Anticommuting sets for a compass model in a field on a bow tie

Each site has a spin ½ with Pauli matrices X, Y, Z, and a string is a product of these. Enclose the lowest eigenvalue E₀ of
  (a) H = −2Z₁Z₂ − 2X₁X₃ − Y₂Y₃ − 2Z₃Z₄ − Z₃Z₅ − 2X₄X₅ − Z₁ − Z₂ − Z₃ − Z₄ − Z₅
  (b) H = X₁X₂ − 3Z₁Z₃ − 3Z₂Z₃ − 3X₃X₄ − 3Y₃Y₅ + Z₄Z₅ − Y₁ − Y₂ − Y₃ − Y₄ − Y₅

Bounds are rounded outwards (lower ones down, upper ones up). Percentages come from the rounded numbers as printed.

(a) Giving each term its own lowest eigenvalue, E₀ ≥ −15. These terms anticommute:
  Z₁Z₂ with X₁X₃, Y₂Y₃
  X₁X₃ with Y₂Y₃, Z₃Z₄, Z₃Z₅, Z₁, Z₃
  Y₂Y₃ with Z₃Z₄, Z₃Z₅, Z₂, Z₃
  Z₃Z₄ with X₄X₅
  Z₃Z₅ with X₄X₅
  X₄X₅ with Z₄, Z₅
A sum Σ aP of mutually anticommuting strings squares to Σ a², so it is at least −√(Σ a²). Splitting the terms into such groups,
  −2Z₁Z₂ − 2X₁X₃ − Y₂Y₃ ≥ −√(4 + 4 + 1) = −3
  −2Z₃Z₄ − 2X₄X₅ ≥ −√(4 + 4) = −2√2
  −Z₁ − Z₂ − Z₃ − Z₄ − Z₅ − Z₃Z₅ ≥ −6 (term by term)
and E₀ ≥ −9 − 2√2 ≥ −11.8285.

Putting a = ⟨P⟩ gives Σ⟨P⟩² ≤ 1 on any such set. These inequalities can be added with weights, even where the sets overlap. The weighted sets
  1 × {X₁X₃, Z₁}
  2 × {Z₁Z₂, X₁X₃, Y₂Y₃}
  1 × {X₁X₃, Y₂Y₃, Z₃}
  1 × {Y₂Y₃, Z₂}
  1 × {X₁X₃, Y₂Y₃, Z₃Z₄}
  1 × {Z₃Z₄, X₄X₅}
  1 × {X₄X₅, Z₄}
  1 × {X₄X₅, Z₅}
  1 × {Z₃Z₅, X₄X₅}
add up to 2⟨Z₁Z₂⟩² + 5⟨X₁X₃⟩² + 5⟨Y₂Y₃⟩² + 2⟨Z₃Z₄⟩² + ⟨Z₃Z₅⟩² + 4⟨X₄X₅⟩² + ⟨Z₁⟩² + ⟨Z₂⟩² + ⟨Z₃⟩² + ⟨Z₄⟩² + ⟨Z₅⟩² ≤ 10. By Cauchy–Schwarz, with each squared coupling divided by its coefficient in that sum,
  ⟨H⟩² ≤ 10·(4/2 + 4/5 + 1/5 + 4/2 + 1 + 4/4 + 1 + 1 + 1 + 1 + 1) = 120,
so E₀ ≥ −2√30 ≥ −10.9545.

For an upper bound, take these blocks side by side (unnormalized, with Z = 1 on ↑):
  7|↑↑↑⟩ − |↑↓↓⟩ + |↓↑↓⟩ on sites 1, 2 and 3, with ⟨Z₁⟩ = ⟨Z₂⟩ = 49/51, ⟨Z₃⟩ = ⟨Z₁Z₂⟩ = 47/51, ⟨X₁X₃⟩ = ⟨Y₂Y₃⟩ = 14/51
  5|↑↑⟩ + |↓↓⟩ on sites 4 and 5, with ⟨Z₄⟩ = ⟨Z₅⟩ = 12/13, ⟨X₄X₅⟩ = 5/13
A term's mean is the product of its parts' means in the blocks. This gives ⟨H⟩ = −2·(47/51) − 2·(14/51) − 14/51 − 2·(47/51)·(12/13) − (47/51)·(12/13) − 2·(5/13) − 49/51 − 49/51 − 47/51 − 12/13 − 12/13 = −7079/663 ≤ −10.6772.

Hence −10.9545 ≤ E₀ ≤ −10.6772, a gap of 2.6% of the trial energy's depth below the spectrum's mean (at 0). Numerically (uncertified) E₀ ≈ −10.7539, so the lower bound has 72% of the slack. In the numerical ground state the sets have Σ⟨P⟩² ≈ 1.00, 1.00, 1.00, 1.00, 0.88, 0.92, 1.00, 1.00, 0.92. Equality in the bound would need, among other things, ⟨X₁X₃⟩ ≈ 0.37, ⟨X₄X₅⟩ ≈ 0.46 and ⟨Z₃Z₄⟩ ≈ 0.91, where that state has 0.29, 0.39 and 0.88.

(b) Term by term, E₀ ≥ −19. These terms anticommute:
  X₁X₂ with Z₁Z₃, Z₂Z₃, Y₁, Y₂
  Z₁Z₃ with X₃X₄, Y₃Y₅, Y₁, Y₃
  Z₂Z₃ with X₃X₄, Y₃Y₅, Y₂, Y₃
  X₃X₄ with Y₃Y₅, Z₄Z₅, Y₃, Y₄
  Y₃Y₅ with Z₄Z₅
  Z₄Z₅ with Y₄, Y₅
Grouping the terms,
  X₁X₂ − Y₂ − 3Z₂Z₃ ≥ −√(1 + 1 + 9) = −√11
  −3Z₁Z₃ − 3X₃X₄ − 3Y₃Y₅ ≥ −√(9 + 9 + 9) = −3√3
  Z₄Z₅ − Y₅ ≥ −√(1 + 1) = −√2
  −Y₁ − Y₃ − Y₄ ≥ −3 (term by term)
and E₀ ≥ −3 − √2 − 3√3 − √11 ≥ −12.9270.

The weighted sets
  4 × {X₁X₂, Z₁Z₃, Y₁}
  4 × {X₁X₂, Z₂Z₃, Y₂}
  4 × {Z₁Z₃, X₃X₄, Y₃}
  3 × {X₃X₄, Z₄Z₅, Y₄}
  3 × {Z₄Z₅, Y₅}
  4 × {Z₁Z₃, X₃X₄, Y₃Y₅}
  8 × {Z₂Z₃, X₃X₄, Y₃Y₅}
add up to 8⟨X₁X₂⟩² + 12⟨Z₁Z₃⟩² + 12⟨Z₂Z₃⟩² + 19⟨X₃X₄⟩² + 12⟨Y₃Y₅⟩² + 6⟨Z₄Z₅⟩² + 4⟨Y₁⟩² + 4⟨Y₂⟩² + 4⟨Y₃⟩² + 3⟨Y₄⟩² + 3⟨Y₅⟩² ≤ 30. By Cauchy–Schwarz,
  ⟨H⟩² ≤ 30·(1/8 + 9/12 + 9/12 + 9/19 + 9/12 + 1/6 + 1/4 + 1/4 + 1/4 + 1/3 + 1/3) = 10105/76,
so E₀ ≥ −11.5309.

For an upper bound, start from the state with Y₁ = Y₂ = Y₃ = Y₄ = Y₅ = 1. With c = cos θ and s = sin θ, U = exp(iθG/2) has U†PU = cP + i·sPG if P anticommutes with G. Apply U in turn for
  G = X₃Z₄, c₁ = 15/17, s₁ = 8/17
  G = X₂Z₃, c₂ = 15/17, s₂ = −8/17
  G = X₁Z₂, c₃ = 3/5, s₃ = −4/5
  G = Z₁X₃, c₄ = 24/25, s₄ = −7/25
Only products of the fixed strings have nonzero means in the starting state, so ⟨X₁X₂⟩ = c₂s₃c₄ + c₁s₂s₄ = −4056/7225, ⟨Z₁Z₃⟩ = s₂s₃c₄ − c₁c₂s₄ = 20931/36125, ⟨Z₂Z₃⟩ = −s₂c₄ + c₁c₂s₃s₄ = 4524/7225, ⟨X₃X₄⟩ = s₁c₂ = 120/289, ⟨Y₃Y₅⟩ = ⟨Y₃⟩ = c₁c₂c₄ + s₂s₃s₄ = 23192/36125, ⟨Z₄Z₅⟩ = 0, ⟨Y₁⟩ = c₃c₄ = 72/125, ⟨Y₂⟩ = c₂c₃ = 9/17, ⟨Y₄⟩ = c₁ = 15/17, ⟨Y₅⟩ = 1. This gives ⟨H⟩ = −4056/7225 − 3·(20931/36125) − 3·(4524/7225) − 3·(120/289) − 3·(23192/36125) − 72/125 − 9/17 − 23192/36125 − 15/17 − 1 ≤ −10.9794.

Hence −11.5309 ≤ E₀ ≤ −10.9794, a gap of 5.0% of the trial energy's depth below the spectrum's mean (at 0). Numerically E₀ ≈ −11.1445, so the lower bound has 70% of the slack. In the ground state the sets have Σ⟨P⟩² ≈ 0.98, 0.98, 0.94, 0.96, 0.99, 0.93, 0.93. Equality in the bound would need, among other things, ⟨Z₄Z₅⟩ ≈ −0.43, ⟨X₃X₄⟩ ≈ 0.41 and ⟨Z₁Z₃⟩ ≈ 0.65, where that state has −0.25, 0.38 and 0.63.